A moment hierarchy for Cr₁₄ as a Möbius ladder with 7 rungs

All 14 sites are Cr³⁺ (s = 3/2). H = Σ J Sᵢ·Sⱼ over 21 bonds (model values, cm⁻¹):
J = 16 on 1–8, 2–9, 3–10, 4–11, 5–12, 6–13, 7–14
J = 12 on 1–2, 1–14, 2–3, 3–4, 4–5, 5–6, 6–7, 7–8, 8–9, 9–10, 10–11, 11–12, 12–13, 13–14
It has 2.7×10⁸ states and 28 site symmetries. Enclose its ground-state energy E₀.

Bounds are rounded outwards (lower ones down, upper ones up). Gaps and percentages come from the printed bounds.

Luttinger–Tisza. The matrix J has det(x − J) = (x + 40)(x − 40)(x³ − 36x² + 96x + 1856)²(x³ + 36x² + 96x − 1856)². Its lowest eigenvalue is −40, so J + μ ⪰ 0 for μ = 40. Then H + ½Σ μSᵢ² is a sum of squares, and E₀ ≥ −½Σ μ s(s+1) = −½(14×40×3.75) ≥ −1050.00. With s² instead, unentangled states have ⟨H⟩ ≥ −630.00.

Or split H into solvable pieces and their symmetry images, and add up the minima. S(A) sums the spins on the sites A:
  4 S₁·S(2,8,14) ≥ −4×(3/2)×(9/2 + 1) = −33 [14 images]
  4 S(1,7)·S(8,14) ≥ −4×3×(3 + 1) = −48 [7 images]
Pairs in several pieces get their full J: 3×4 = 12 on 1–2; 4×4 = 16 on 1–8 (and pairs equivalent by symmetry). So E₀ ≥ −14×33 − 7×48 = −798. Luttinger–Tisza's optimum would make 4 S₁·S(2,8,14) ≈ −45, below its minimum.

Matrix-product states of spin 0 keeping 10, 30, 100 and 300 multiplets (7 s) certify E₀ ≤ −740.03, −743.21, −743.35 and −743.35. From below, minimize ⟨H⟩ over moments that obey ⟨O†O⟩ ≥ 0 for O in a growing span of operators, and two commutator conditions that any ground state meets. Quadratics are Sᵢ·Sⱼ, Sᵢ×Sⱼ and the symmetric traceless tensors SᵢᵃSⱼᵇ (also with i = j). Gaps are relative to the best trial energy, −743.35:
  the identity and the 14 spins, which is Luttinger–Tisza with the best μ (7 moments, <0.1 s): E₀ ≥ −1050.00, gap 41%
  + quadratics on the 21 bonds (58 moments, 0.1 s): E₀ ≥ −752.55, gap 1.2%
  + quadratics on 49 pairs within distance 2 (148 moments, 0.2 s): E₀ ≥ −749.04, gap 0.77%
  + quadratics on all 91 pairs (194 moments, 0.4 s): E₀ ≥ −746.65, gap 0.44%
  + ⟨[H, Sᵢ·Sⱼ×Sₖ]⟩ = 0 (194 moments, 0.3 s): E₀ ≥ −746.58, gap 0.43%
  + ⟨[O†, [H, O]]⟩ ≥ 0 (194 moments, 1 s): E₀ ≥ −745.64, gap 0.31%
  + Sᵢ(Sⱼ·Sₖ) and Sᵢ·Sⱼ×Sₖ on connected sites (725 moments, 2 s): E₀ ≥ −743.81, gap 0.062%
So −53.130 ≤ E₀/14 ≤ −53.096. Entanglement gains at least −630 + 743.35 = 113.35 cm⁻¹, and the enclosure's width, 0.46, is 0.41% of that.

The quadratics gain 303.35 in reaching −746.65. That bound falls to −769.52 (8% of the gain lost) without Sᵢ·Sⱼ, falls to −899.05 (50% of the gain lost) without Sᵢ×Sⱼ and barely changes without the tensors.

Uncertified mean ⟨Sᵢ·Sⱼ⟩ in the last relaxation (trial state in brackets):
  distance 1: −2.54 (−2.54) on 14 pairs like 1–2, −2.83 (−2.83) on 7 pairs like 1–8
  distance 2: 1.91 (1.92) on 14 pairs like 1–3, 2.13 (2.13) on 14 pairs like 1–7
  distance 3: −1.81 (−1.82) on 14 pairs like 1–4, −1.93 (−1.93) on 14 pairs like 1–6
  distance 4: 1.78 (1.78) on 14 pairs like 1–5
The pieces' gap of 7.4% arises as the trial state's unrounded correlations give 4 S₁·S(2,8,14) ≈ −31.6 against −33 and 4 S(1,7)·S(8,14) ≈ −42.9 against −48.

With ⟨H⟩ at most the trial energy, quadratics and commutators certify that in any ground state ⟨Sᵢ·Sⱼ⟩, averaged over the 14 pairs like 1–2, is in [−2.57, −2.49], below the unentangled limit −2.25. Likewise S(S+1) ≤ 0.9, so the total spin is 0. As no loop is frustrated, Lieb–Mattis agrees.